3-state Potts model on the fcc lattice of corners and face centres, with J₁, J₁′ and J₂

The infinite fcc lattice of corners and face centres consists of the integer points (x, y, z) with no odd coordinate (type A) or two (type B), with metric R² = x² + y² + z². Each site has one of 3 colours s, and H = Σ J δ(sᵢ, sⱼ), counting each pair once, with couplings labelled by symmetry class.

class | R² | example | pairs per site
1 | 2 | (0,0,0) to (1,1,0), A–B | 3
1′ | 2 | (1,1,0) to (1,0,1), B–B | 3
2 | 4 | (−1,1,0) to (1,1,0), B–B, ends share 2 class-1 neighbours | 3/2

Bound the ground-state energy per site, E₀, for (J₁, J₁′, J₂) = (−5, 5, 2), (−5, 2, 5) and (4, 2, 1).

With spatial averages P = ⟨δ(sᵢ, sⱼ)⟩, the energy per site is E = 3J₁P₁ + 3J₁′P₁′ + (3/2)J₂P₂. An inequality that holds in every state of a small cluster can be averaged over all the cluster's symmetry images. That makes it a linear constraint on these moments in any configuration, periodic or not. Below, a, b, c, … are the values on a cluster's sites, in order, and brackets give the classes of their pairs. Each step adds a constraint that the last optimum violates, and minimizes E again. The steps were picked from a wider search, with the final certificate known.

For (−5, 5, 2), E = −15P₁ + 15P₁′ + 3P₂. Term by term, E ≥ −15 at the moments (P₁, P₁′, P₂) = (1, 0, 0).
On the equilateral triangle a (0,0,0), b (1,1,0), c (1,0,1) [ab, ac in class 1; bc in 1′], weights −1, 1, 1 give ⟨Σ N²⟩ = 3 − 4P₁ + 2P₁′ ≥ 1, or L₁ = 1 − 2P₁ + P₁′ ≥ 0. Here N is the total weight of the sites of one colour, and 3 integers with a given sum have the least Σ N² when as equal as possible. It was −1 at the last optimum; now linear programming gives E ≥ −15/2 at (1/2, 0, 0).
On the regular tetrahedron a (0,0,0), b (1,1,0), c (1,0,1), d (0,1,1) [ab, ac, ad in 1; bc, bd, cd in 1′], weights −1, 1, 1, 1 give ⟨Σ N²⟩ = 4 − 6P₁ + 6P₁′ ≥ 1+1, or L₂ = 1 − 3P₁ + 3P₁′ ≥ 0. It was −1/2; now E ≥ −5 at (2/3, 1/3, 0).
On the tetrahedron a (1,−1,0), b (0,0,0), c (1,1,0), d (1,0,1) [ab, bc, bd in 1; ad, cd in 1′; ac in 2], weights 1, −1, 1, 1 give ⟨Σ N²⟩ = 4 − 6P₁ + 4P₁′ + 2P₂ ≥ 1+1, or L₃ = 1 − 3P₁ + 2P₁′ + P₂ ≥ 0. It was −1/3, but (1/3, 0, 0) still reaches −5.
On the square a (1,0,−1), b (1,−1,0), c (1,1,0), d (1,0,1) [ab, ac, bd, cd in 1′; ad, bc in 2], unit weights give ⟨Σ N²⟩ = 4 + 8P₁′ + 4P₂ ≥ 4+1+1, or L₄ = −1 + 4P₁′ + 2P₂ ≥ 0. It was −1; now E ≥ −9/2 at (1/2, 1/6, 1/6).
The certificate is E + 9/2 = 3L₂ + 2L₃ + (1/2)L₄, in which no term is negative. From above, a search of periodic cells suggests colour 1 at (1,3,0), (0,1,1), (2,1,1), (1,3,2), (3,0,3), (3,2,3); colour 2 at (3,3,0), (1,0,1), (1,2,1), (3,3,2), (0,1,3), (2,1,3); otherwise colour 3, with periods (4,0,0), (0,4,0), (0,0,4) (32-site cell). Per cell 48 of 96, 16 of 96 and 8 of 48 pairs are alike, which matches the optimum, so E₀ = −9/2.
Relative to the ordering energy (a uniformly random configuration’s energy minus this one’s), 1 + 9/2 = 11/2, the gap went 191%, 55%, 9.1%, 9.1%, 0, and dropping one constraint reopens it to 27% (L₂), 9.1% (L₃) or 9.1% (L₄). For general couplings the multipliers are J₁′ − J₂ on L₂, J₂ − J₁ − J₁′ on L₃ and (2J₁ + 2J₁′ + J₂)/4 on L₄. Varying J₁′ alone, the proof holds for 4 ≤ J₁′ ≤ 7.

For (−5, 2, 5), E = −15P₁ + 6P₁′ + (15/2)P₂. With L₁ to L₄, E ≥ −9 at (1, 1, 0).
On (0,0,0), (−1,1,0), (1,1,0) [ab, ac in 1; bc in 2], weights −1, 1, 1 give ⟨Σ N²⟩ = 3 − 4P₁ + 2P₂ ≥ 1, or L₅ = 1 − 2P₁ + P₂ ≥ 0. It was −1; now E ≥ −6 at (1/2, 1/4, 0).
The certificate is E + 6 = 2L₃ + (1/2)L₄ + (9/2)L₅. Take colour 1 at (1,3,0), (0,1,1), (2,1,1), (1,3,2), (3,0,3), (3,2,3); colour 2 at (3,1,0), (1,0,1), (1,2,1), (3,1,2), (0,3,3), (2,3,3); otherwise colour 3, with periods (4,0,0), (0,4,0), (0,0,4) (32-site cell). Per cell 48 of 96, 24 of 96 and 0 of 48 pairs are alike, which matches the optimum, so E₀ = −6.
Relative to the ordering energy, −1/2 + 6 = 11/2, the gap went 55%, 0, and dropping one constraint reopens it to 4.5% (L₃) or 55% (L₅). Dropping just L₄ costs nothing. As P₁′ = 1/4 + (1/3)L₃ + (1/12)L₄ − (1/2)L₅, any configuration within ε of E₀ has 1/4 − (1/9)ε ≤ P₁′ ≤ 1/4 + (1/6)ε.

For (4, 2, 1), E = 12P₁ + 6P₁′ + (3/2)P₂. With L₁ to L₅, E ≥ 3/4 at (0, 0, 1/2).
On the sites of L₂, unit weights give ⟨Σ N²⟩ = 4 + 6P₁ + 6P₁′ ≥ 4+1+1, or L₆ = −1 + 3P₁ + 3P₁′ ≥ 0. It was −1; now E ≥ 2 at (0, 1/3, 0).
On the sites of L₃, unit weights give ⟨Σ N²⟩ = 4 + 6P₁ + 4P₁′ + 2P₂ ≥ 4+1+1, or L₇ = −1 + 3P₁ + 2P₁′ + P₂ ≥ 0. It was −1/3; now E ≥ 5/2 at (0, 1/3, 1/3).
The certificate is E − 5/2 = L₆ + (3/2)L₇ + (9/2)P₁. Take colour 1 at (0,0,0), (0,2,0), (0,0,2), (0,2,2); colour 2 at (1,0,−1), (1,1,0), (0,1,1), (0,3,1), (1,3,2), (1,0,3); otherwise colour 3, with periods (2,2,0), (2,−2,0), (2,0,4) (16-site cell). Per cell 0 of 48, 16 of 48 and 8 of 24 pairs are alike, which matches the optimum, so E₀ = 5/2.
Relative to the ordering energy, 13/2 − 5/2 = 4, the gap went 44%, 13%, 0, and dropping one constraint reopens it to 25% (L₆) or 13% (L₇). The simpler choice of colour 1 at (0,0,0), (0,0,2); colour 2 at (1,1,0), (1,0,1), (0,1,1); otherwise colour 3, with periods (2,2,0), (2,0,2), (0,2,2) (8-site cell) has moments (0, 1/2, 0), so the certificate's nonzero term is L₆ = 1/2, and it lies 1/2 above the lower bound.

The searches whose results were kept took 0.4 s.